Cutting planes from counting electrons and coupling spins: 8 electrons in 7 orbitals of serine with its C5–O7 bond stretched to 1.75 Å

Serine (C₃H₇NO₃, SMILES OCC(N)C(=O)O, with its heavy atoms numbered from the left), with its C5–O7 bond stretched from 1.33 to 1.75 Å. Bond lengths in Å: C5–O6 1.20; O7–H14 0.97. We keep 8 electrons in 7 localized RHF/6-31G orbitals, and freeze the other 48. Filled in the mean field: 1 = σ(O7–H14), 2 = σ(C5–O7), 3 = π(C5–O6), 4 = p(O7). Empty: 5 = π*(C5–O6), 6 = σ*(C5–O7), 7 = σ*(O7–H14).

H = Σ h_pq E_pq + ½ Σ (pq|rs)(E_pq E_rs − δ_qr E_ps), where E_pq = a_p†a_q + b_p†b_q, and a and b annihilate up and down electrons. Our bounds are for this finite model, defined by these rounded integrals, with h_pq = h_qp, (pq|rs) = (qp|rs) = (rs|pq) and all others zero. Repulsion integrals under 10 were replaced by their mean field. All energies are in millihartree.
h11 = −4488, h22 = −4073, h33 = −2640, h44 = −4019, h55 = −2464, h66 = −3194, h77 = −3043, h12 = −268, h16 = 66, h17 = −644, h23 = −2, h26 = 525, h27 = 4, h34 = −21, h35 = −168, h45 = 198, h56 = −2, h67 = 15
(11|11) = 838, (11|22) = 531, (11|33) = 215, (11|44) = 637, (11|55) = 250, (11|66) = 428, (11|77) = 705, (22|22) = 654, (22|33) = 298, (22|44) = 576, (22|55) = 373, (22|66) = 563, (22|77) = 456, (33|33) = 593, (33|44) = 223, (33|55) = 521, (33|66) = 390, (33|77) = 202, (44|44) = 744, (44|55) = 273, (44|66) = 465, (44|77) = 541, (55|55) = 560, (55|66) = 465, (55|77) = 230, (66|66) = 583, (66|77) = 374, (77|77) = 672
(12|12) = 38, (14|14) = 59, (16|16) = 21, (17|17) = 180, (24|24) = 39, (25|25) = 14, (26|26) = 168, (27|27) = 20, (35|35) = 158, (36|36) = 10, (45|45) = 17, (46|46) = 17, (47|47) = 24, (56|56) = 25, (67|67) = 13
(11|12) = 18, (11|17) = 97, (11|26) = −158, (11|27) = 20, (11|35) = 28, (11|45) = −62, (22|12) = 46, (22|16) = −28, (22|17) = 122, (22|26) = −80, (22|35) = 69, (22|45) = −30, (33|12) = 13, (33|16) = −10, (33|17) = 10, (33|26) = 81, (33|34) = −10, (33|35) = −102, (33|45) = 35, (44|12) = 24, (44|17) = 165, (44|26) = −170, (44|27) = −13, (44|35) = 39, (44|45) = −75, (44|67) = 20, (55|12) = 13, (55|16) = −15, (55|17) = 24, (55|26) = 103, (55|35) = 15, (55|45) = 33, (66|12) = 28, (66|16) = −21, (66|17) = 92, (66|26) = 18, (66|35) = 65, (77|17) = 18, (77|26) = −128, (77|27) = 18, (77|35) = 22, (77|45) = −50, (77|67) = 12
(12|16) = −27, (12|17) = 19, (12|26) = −10, (12|27) = 16, (12|67) = −15, (14|15) = −10, (14|24) = 20, (14|47) = 30, (16|27) = −14, (16|67) = 13, (17|26) = −67, (17|27) = −19, (17|35) = 10, (17|45) = −25, (17|67) = 10, (23|56) = 10, (24|46) = −21, (24|56) = 11, (25|56) = 17, (26|35) = 27, (26|45) = 42, (27|67) = −14, (34|35) = 18, (36|56) = 11

How far can a lower bound on the energy E of the lowest singlet be raised by linear inequalities that can be derived by hand, with no new matrix conditions? The variational 2-RDM (two-electron reduced density matrix) lower bound, or bootstrap, is a semidefinite program. Its unknowns are the one- and two-body moments (expectation values), and it minimizes ⟨H⟩ under conditions that the true state meets. The moments that it finds, the minimizer, need not be those of any state. They can be taken real, and averaged over spin rotations. We start with the sum rules ⟨N⟩ = 8, ⟨E_pq N⟩ = 8⟨E_pq⟩ and ⟨S²⟩ = 0, and with ⟨O†O⟩ ≥ 0 for every O that removes two electrons (the P condition), adds two (Q) or moves one (G). At each step we try several further conditions, and keep the cheapest that gains at least half as much as the best.

For orbital 1, say, α1 = a1†a1, β1 = b1†b1, α1′ = 1 − α1, n1 = E11, m1 = 2 − n1, S1 is its spin, and z1, s1 and d1 project on zero, single and double occupation. A configuration lists the number of electrons in each orbital. The upper bound comes from a trial state, here the lowest singlet eigenvector, at −18043.816. Its main configurations, with their weights rounded down, are 2222000 93.4%, 2202200 2.8%, 2022020 1.4%, 0222002 0.66%, 2121110 0.39%, 1122011 0.24%. Numbers are computed in floating point unless they are called proved. Proved bounds are rounded outwards. Unproved energies and gains can be off by 1 in their last digit, as we round them so that they add up. Working uses the printed numbers, an expectation value given without working uses the unrounded moments, and a 0 may be a small number rounded.

Step 1. P, Q and G give −18049.333, which leaves a gap of 5.517. We show a few of the moments, rounded, in units of 10⁻⁴. We mostly pick ones that differ a lot from the trial state's, or that a test below depends on.
moment | meaning | trial state | minimizer
d7 | σ*(O7–H14) doubly occupied | 79 | 103
m1n7 | holes in σ(O7–H14) times electrons in σ*(O7–H14) | 327 | 369
m2m3 | holes in σ(C5–O7) times holes in π(C5–O6) | 35 | 325
m2n7 | holes in σ(C5–O7) times electrons in σ*(O7–H14) | 48 | 236
m3n7 | holes in π(C5–O6) times electrons in σ*(O7–H14) | 15 | 355
S2·S7 | spin correlation of σ(C5–O7) and σ*(O7–H14) | 6 | 26
E62E54 | electrons from σ(C5–O7) to σ*(C5–O7) and from p(O7) to π*(C5–O6) | −1220 | −1514
Against the trial state, the minimizer changes the terms of H that move no electrons by +5.81. Among the others, it saves most on moving two electrons from σ(C5–O7) and p(O7) to π*(C5–O6) and σ*(C5–O7) (−2.47), then a pair from σ(C5–O7) to σ*(C5–O7) (−2.35), then a pair from σ(O7–H14) to σ*(O7–H14) (−1.42).
With K = n5 + n6 + n7 electrons excited, ⟨K(K − 1)⟩/⟨K⟩ would be 1 for double excitations alone. It is 1.05 in the trial state and 1.95 in the minimizer, whose excitations come in larger bunches.

To find the numbered tests, we scan thousands of simple inequalities at the minimizer, and pick a few that it breaks, favouring short ones with a large estimated gain.

(1) X = α1′ + β2′ − α7 takes integer values, so X(X − 1) ≥ 0.
⟨½X(X − 1)⟩ = ⟨α7 + α1′β2′ − α1′α7 − β2′α7⟩ = 119 + 21 − 99 − 68 = −27, which is impossible. The trial state gives 7.8. Mixing in 27/34.8 ≈ 78% of the trial state would repair it, so alone it can close at most that much of the gap.

(2) The spin of σ(C5–O7) can couple to σ*(O7–H14) only while that holds one electron, and S2·S7 is −¾ in a singlet and ¼ in a triplet. So S2·S7 ≤ ¼ s7.
⟨¼ s7 − S2·S7⟩ = ¼(32) − 26 = −18, which is impossible. The trial state gives 2.8.

(3) The spin of σ*(O7–H14) can't pair fully with σ(O7–H14) and σ*(C5–O7) at once. They have spin j ≤ 1, and its product with a spin ½ is at least −(j + 1)/2. So S7·(S1 + S6) ≥ −s7.
⟨s7 + S1·S7 + S6·S7⟩ = 32 + (−21) + (−23) = −12, which is impossible. The trial state gives 2.9. So alone it can close at most 12/14.9 ≈ 81% of the gap.

A condition's cost is its number of Lagrange multipliers: one for an equation or inequality, and r(r + 1)/2 for each spin block with r rows, which makes 3724 for P, Q and G. Its gain is the rise in the bound when we add it and solve again.
condition | cost | gain
(1) alone | 1 | 0.545
(2) alone | 1 | 0.144
(3) alone | 1 | 0.060
(2) for every choice of orbitals | 42 | 0.146
(1) for every choice of orbitals | 105 | 0.759
(3) for every choice of orbitals | 105 | 0.079
We keep (1) alone, and the gap falls to 4.972.

Step 2.
moment | meaning | trial state | minimizer
m1m3 | holes in σ(O7–H14) times holes in π(C5–O6) | 14 | 228
m3n7 | holes in π(C5–O6) times electrons in σ*(O7–H14) | 15 | 361
m4n7 | holes in p(O7) times electrons in σ*(O7–H14) | 15 | 107
n5n7 | electrons in π*(C5–O6) times electrons in σ*(O7–H14) | 22 | 289
E62E54 | electrons from σ(C5–O7) to σ*(C5–O7) and from p(O7) to π*(C5–O6) | −1220 | −1493
⟨K(K − 1)⟩/⟨K⟩ is 1.88, against 1.05 in the trial state.

(4) X = m1 + m4 − n7, or 4 less the electrons in σ(O7–H14), p(O7) and σ*(O7–H14), takes integer values, so X² ≥ X.
⟨X⟩ = ⟨m1 + m4 − n7⟩ = 205 + 121 − 245 = 81
⟨X²⟩ = ⟨m1 + m4 + n7 + 2 z1 + 2 z4 + 2 d7 + 2 m1m4 − 2 m1n7 − 2 m4n7⟩ = 205 + 121 + 245 + 2(80) + 2(24) + 2(106) + 2(19) − 2(375) − 2(107) = 65
⟨½X(X − 1)⟩ = ½(65) − ½(81) = −8, which is impossible. The trial state gives 12.9. So alone it can close at most 8/20.9 ≈ 38% of the gap.

(5) X = α1′ + α5 + β5 − α3′ − β3′ takes integer values, so X(X − 1) ≥ 0.
⟨½X(X − 1)⟩ = ⟨α3′ + β3′ − α1′α3′ − α1′β3′ + α1′α5 + α1′β5 + α3′β3′ − α3′α5 − β3′α5 − α3′β5 − β3′β5 + α5β5⟩ = 329 + 329 − 59 − 55 + 37 + 35 + 310 − 328 − 313 − 313 − 328 + 313 = −43, which is impossible. The trial state gives 7.2. So alone it can close at most 43/50.2 ≈ 86% of the gap.

A triangle inequality says that the probabilities of an occupation pattern on three spin orbitals and of its opposite have a nonnegative sum.
condition | cost | gain
(4) alone | 1 | 0.031
(5) alone | 1 | 0.256
(2) alone | 1 | 0.000
(4) for every choice of orbitals | 35 | 0.031
(2) for every choice of orbitals | 42 | 0.002
(5) for every choice of orbitals | 105 | 0.458
all triangle inequalities | 728 | 0.640
The last addition has cut the gain of (2) from 0.144 to 0.000. We keep (5) for every choice of orbitals, and the gap falls to 4.514.

Step 3.
moment | meaning | trial state | minimizer
m3n5 | holes in π(C5–O6) times electrons in π*(C5–O6) | 1230 | 1268
m3n6 | holes in π(C5–O6) times electrons in σ*(C5–O7) | 36 | 238
m3n7 | holes in π(C5–O6) times electrons in σ*(O7–H14) | 15 | 252
n5n7 | electrons in π*(C5–O6) times electrons in σ*(O7–H14) | 22 | 254
E62E54 | electrons from σ(C5–O7) to σ*(C5–O7) and from p(O7) to π*(C5–O6) | −1220 | −1483
⟨K(K − 1)⟩/⟨K⟩ is 1.77, against 1.05 in the trial state.

(6) X = α5 + α6 − α3′ takes integer values, so X(X − 1) ≥ 0.
⟨½X(X − 1)⟩ = ⟨α3′ − α3′α5 − α3′α6 + α5α6⟩ = 326 − 326 − 63 + 50 = −13, which is impossible. The trial state gives 11.4. So alone it can close at most 13/24.4 ≈ 53% of the gap.

condition | cost | gain
(6) alone | 1 | 0.116
(4) alone | 1 | 0.019
(6) for every choice of orbitals | 35 | 0.144
all triangle inequalities | 728 | 0.240
We keep (6) for every choice of orbitals, and the gap falls to 4.370.

Step 4.
moment | meaning | trial state | minimizer
m3n5 | holes in π(C5–O6) times electrons in π*(C5–O6) | 1230 | 1275
m3n6 | holes in π(C5–O6) times electrons in σ*(C5–O7) | 36 | 228
m3n7 | holes in π(C5–O6) times electrons in σ*(O7–H14) | 15 | 255
n5n7 | electrons in π*(C5–O6) times electrons in σ*(O7–H14) | 22 | 264
E62E54 | electrons from σ(C5–O7) to σ*(C5–O7) and from p(O7) to π*(C5–O6) | −1220 | −1467
Against the trial state, the minimizer changes the terms of H that move no electrons by +6.21. Among the others, it saves most on moving two electrons from σ(C5–O7) and p(O7) to π*(C5–O6) and σ*(C5–O7) (−2.08), then a pair from σ(O7–H14) to σ*(O7–H14) (−1.20), then a pair from p(O7) to σ*(O7–H14) (−1.09).
⟨K(K − 1)⟩/⟨K⟩ is 1.80, against 1.05 in the trial state.

(7) X = α5 + β5 + β6 − α3′ − β3′ takes integer values, so X(X − 1) ≥ 0.
⟨½X(X − 1)⟩ = ⟨α3′ + β3′ + α3′β3′ − α3′α5 − β3′α5 − α3′β5 − β3′β5 − α3′β6 − β3′β6 + α5β5 + α5β6 + β5β6⟩ = 327 + 327 + 308 − 327 − 311 − 311 − 327 − 59 − 55 + 314 + 52 + 55 = −7, which is impossible. The trial state gives 26.3. So alone it can close at most 7/33.3 ≈ 21% of the gap.

condition | cost | gain
(7) alone | 1 | 0.052
(4) alone | 1 | 0.005
(7) for every choice of orbitals | 105 | 0.052
all triangle inequalities | 728 | 0.096
We keep (7) alone, and the gap falls to 4.318.

Step 5. The unit is now 10⁻⁵.
moment | meaning | trial state | minimizer
m1n7 | holes in σ(O7–H14) times electrons in σ*(O7–H14) | 3265 | 3677
m3n7 | holes in π(C5–O6) times electrons in σ*(O7–H14) | 146 | 2638
n5n7 | electrons in π*(C5–O6) times electrons in σ*(O7–H14) | 220 | 2639
n6n7 | electrons in σ*(C5–O7) times electrons in σ*(O7–H14) | 332 | 1918
E62E54 | electrons from σ(C5–O7) to σ*(C5–O7) and from p(O7) to π*(C5–O6) | −12197 | −14490
⟨K(K − 1)⟩/⟨K⟩ is 1.79, against 1.05 in the trial state.

(8) X = α1′ + β6 − α7 takes integer values, so X(X − 1) ≥ 0.
⟨½X(X − 1)⟩ = ⟨α7 + α1′β6 − α1′α7 − β6α7⟩ = 1154 + 313 − 989 − 516 = −38, which is impossible. The trial state gives 73. So alone it can close at most 38/111 ≈ 34% of the gap.

condition | cost | gain
(8) alone | 1 | 0.047
(4) alone | 1 | 0.000
(8) for every choice of orbitals | 105 | 0.052
all triangle inequalities | 728 | 0.063
We keep (8) alone, and the gap falls to 4.271.

Erdahl's T1 condition is ⟨O†O + OO†⟩ ≥ 0 for any sum O of products of three annihilators. The three-body terms cancel. T2 is like T1, but for products of a creator followed by two annihilators. T2′ extends T2 by letting each of its two squares add its own single annihilators, on any of the same orbitals, to O.
These five additions cost 143, and close 23% of the gap. Leaving out each addition in turn would lose 0.000, 0.031, 0.112, 0.040 and 0.047. So (1) could now be dropped. For comparison, P, Q and G would leave 1.415 with all of T1 at a cost of 6958, or 0.157 with all of T2′ at a cost of 74781. On top of all of T2′, our inequalities would add next to nothing.

For the conditions that we kept, the Lagrange multipliers write H as a constant plus terms with nonnegative expectation values (a sum-of-squares certificate, too long to print). Rounding them and the trial state, checking in exact arithmetic and rounding the result outwards proves −18048.088 ≤ E ≤ −18043.816.
Evaluating the certificate in the trial state shows where the remaining gap is, rounded so as to add up: 0.416 in P, 0.782 in Q, 2.431 in G, 0.051 in (5) for every choice of orbitals, 0.189 in (6) for every choice of orbitals, 0.250 in (7) and 0.152 in (8). The other condition has under 0.001.